Relaxation rate of a facilitated spin chain

In equilibrium the sites of an infinite chain independently hold 0 or 1, with probabilities 1/5 and 4/5. Site i is redrawn at rate 1 if at least one of the sets {i − 1, i + 1}, {i − 1, i + 2} and {i + 1, i + 2, i + 3} holds only 1's, and is frozen otherwise. Bound the generator's gap Δ.

All bounds are rounded outwards (lower ones down, upper ones up). The percentage width comes from the printed bounds, as does the percentage after “at least”, which is rounded down.

Minus the generator is H = Σhᵢ, where hᵢ = g(1 − average over site i), and the rate g depends on the context, which is written with a dot for that site. A site with 111 on its right is always mobile, so that string can spread to free any site, and only constants are invariant.

On 2 free sites (in parentheses) between fixed ones, the nonzero blocks of H are
0(00,01,10,11)111 (and 3 more with this spectrum): [[4,−4,0,0], [−1,5,0,−4], [0,0,4,−4], [0,−1,−1,2]]/5, characteristic polynomial x(x − 1)(5x² − 10x + 4), eigenvalues 0, (5 − √5)/5, 1, (5 + √5)/5
0(01,10,11)110 (and 2 more with this spectrum): [[4,0,−4], [0,4,−4], [−1,−1,2]]/5, eigenvalues 0, 4/5, 6/5
0(10,11)010 (and 5 more with this spectrum): [[4,−4], [−1,1]]/5, eigenvalues 0, 1
1(00,01,10,11)111: [[8,−4,−4,0], [−1,5,0,−4], [−1,0,5,−4], [0,−1,−1,2]]/5, eigenvalues 0, 1 (×2), 2

On 3 free sites, the slowest blocks of H are
0(000,001,010,011,100,101,110,111)111: [[4,−4,0,0,0,0,0,0], [−1,5,0,−4,0,0,0,0], [0,0,4,−4,0,0,0,0], [0,−1,−1,6,0,0,0,−4], [0,0,0,0,8,−4,−4,0], [0,0,0,0,−1,5,0,−4], [0,0,0,0,−1,0,5,−4], [0,0,0,−1,0,−1,−1,3]]/5, characteristic polynomial x(x − 1)²(625x⁵ − 3750x⁴ + 8375x³ − 8550x² + 3916x − 640), eigenvalues 0, 0.381, 0.623, 1 (×2), 1.21, …
0(001,010,011,100,101,110,111)110: [[4,0,−4,0,0,0,0], [0,4,−4,0,0,0,0], [−1,−1,6,0,0,0,−4], [0,0,0,4,0,−4,0], [0,0,0,0,4,0,−4], [0,0,0,−1,0,5,−4], [0,0,−1,0,−1,−1,3]]/5, characteristic polynomial x(5x − 4)(3125x⁵ − 16250x⁴ + 31875x³ − 29250x² + 12480x − 1984), eigenvalues 0, 0.433, 0.580, 4/5, 1.02, …

Upper bounds. A test function Σₓe^(ikx)uₓ gives Δ ≤ f/S, its Dirichlet form over its variance, per site. Below, [w] is 1 where the string w occurs and 0 elsewhere. For u = [000000] at k = 0, f sums probability × rate × |change|² over one direction of each move that contributes: 00000(1→0)111 256/1953125 × 1/5 × 1. S is the Fourier sum of the covariances at all distances, and both come from unrounded values. The best few distinct bounds from each length of string, with k the best multiple of π/2 or π/3 for each u:
u | mean | covariance at distance 0, 1, … | k | S | f | Δ ≤
[0] | 1/5 | 4/25 | 0 | 4/25 | 2176/15625 | 544/625
[00] | 1/25 | 24/625, 4/625 | 0 | 32/625 | 576/15625 | 18/25
[01] | 4/25 | 84/625, −16/625 | π | 116/625 | 2624/15625 | 656/725
[000] | 1/125 | 124/15625, 24/15625, 4/15625 | 0 | 36/3125 | 256/78125 | 64/225
[101] | 16/125 | 0.112, −256/15625, 64/15625 | π | 2384/15625 | 10624/78125 | 664/745
[0000] | 1/625 | 0.00160, 0.000317, 24/390625, 4/390625 | 0 | 928/390625 | 256/390625 | 8/29
[00000] | 1/3125 | 0.000320, 0.0000639, 0.0000127, 2.46×10⁻⁶, … | 0 | 0.000479 | 0.000131 | 0.274
[000000] | 1/15625 | 0.0000640, 0.0000128, 2.56×10⁻⁶, 5.08×10⁻⁷, … | 0 | 23424/244140625 | 256/9765625 | 50/183
Optimizing u on 2, 3, 7, 9 sites (2, 4, 64, 256 parameters, 0.2 s) gives Δ ≤ 0.687, 0.274, 0.171, 0.157 at k = 0.

Lower bounds. Let εₘ be the least nonzero level of m consecutive terms with the worst fixed boundary. Terms more than 3 apart commute, so their products are ≥ 0, and ‖h‖ ≤ 1. Squaring the block and adding its translates, as Knabe did, then gives Δ ≥ (mεₘ − 3²)/(m − 3), which no length below makes positive. More flexibly, a semidefinite program makes Σᵢⱼhᵢhⱼ/(m − |i − j|) − γΣhᵢ/m + Y⊗1 − 1⊗Y ≥ 0 on the block, where Y acts on the excited states of m − 1 terms, within each class of strings that they connect. Over all translates Y cancels and only distant products are missing, so H² ≥ γH and Δ ≥ γ.
m | largest matrix | εₘ ≥ | that boundary | unknowns in Y | γ | seconds
4 | 16 | 0.2795 | 0…111 | 224 | 0.0727 | 0.1
5 | 32 | 0.2264 | 0…111 | 1008 | 0.120 | 0.5
6 | 64 | 0.1977 | 0…111 | 4231 | 0.127 | 15
7 | 128 | 0.1807 | 0…111 | – | not run | 0.08
8 | 256 | 0.1698 | 0…111 | – | not run | 0.3

What mattered at m = 5. Each version of that inequality is limited by a worst block state (uncertified), whose products at distance 0, 1, … add up to about the best γ, in units of its energy. With Y = 0 it has 35, 26, 5, 20, 14% of its energy on successive terms (averaged over degenerate states), whereas Y forces equal shares.
version | % of its energy in the leading contexts | products by distance | γ
Y = 0 | 0·111: 61, 1·110: 15, 1·101: 8, 1·100: 7, the rest: 9 | 1.000, −0.330, −0.139, −0.900, 0.007 | none
no products beyond distance 3 | 0·111: 80, 1·111: 10, 1·011: 4, 1·101: 3, the rest: 3 | 1.0000, −0.5249, −0.1381, −0.2555 | 0.0815
full | 0·111: 83, 1·111: 8, 1·011: 4, 1·101: 2, the rest: 3 | 1.000, −0.515, −0.139, −0.241, 0.016 | 0.120

So 0.127 ≤ Δ ≤ 0.157, a width of 19% of the upper bound. The level ε₈ exceeds Δ by at least 8.1%.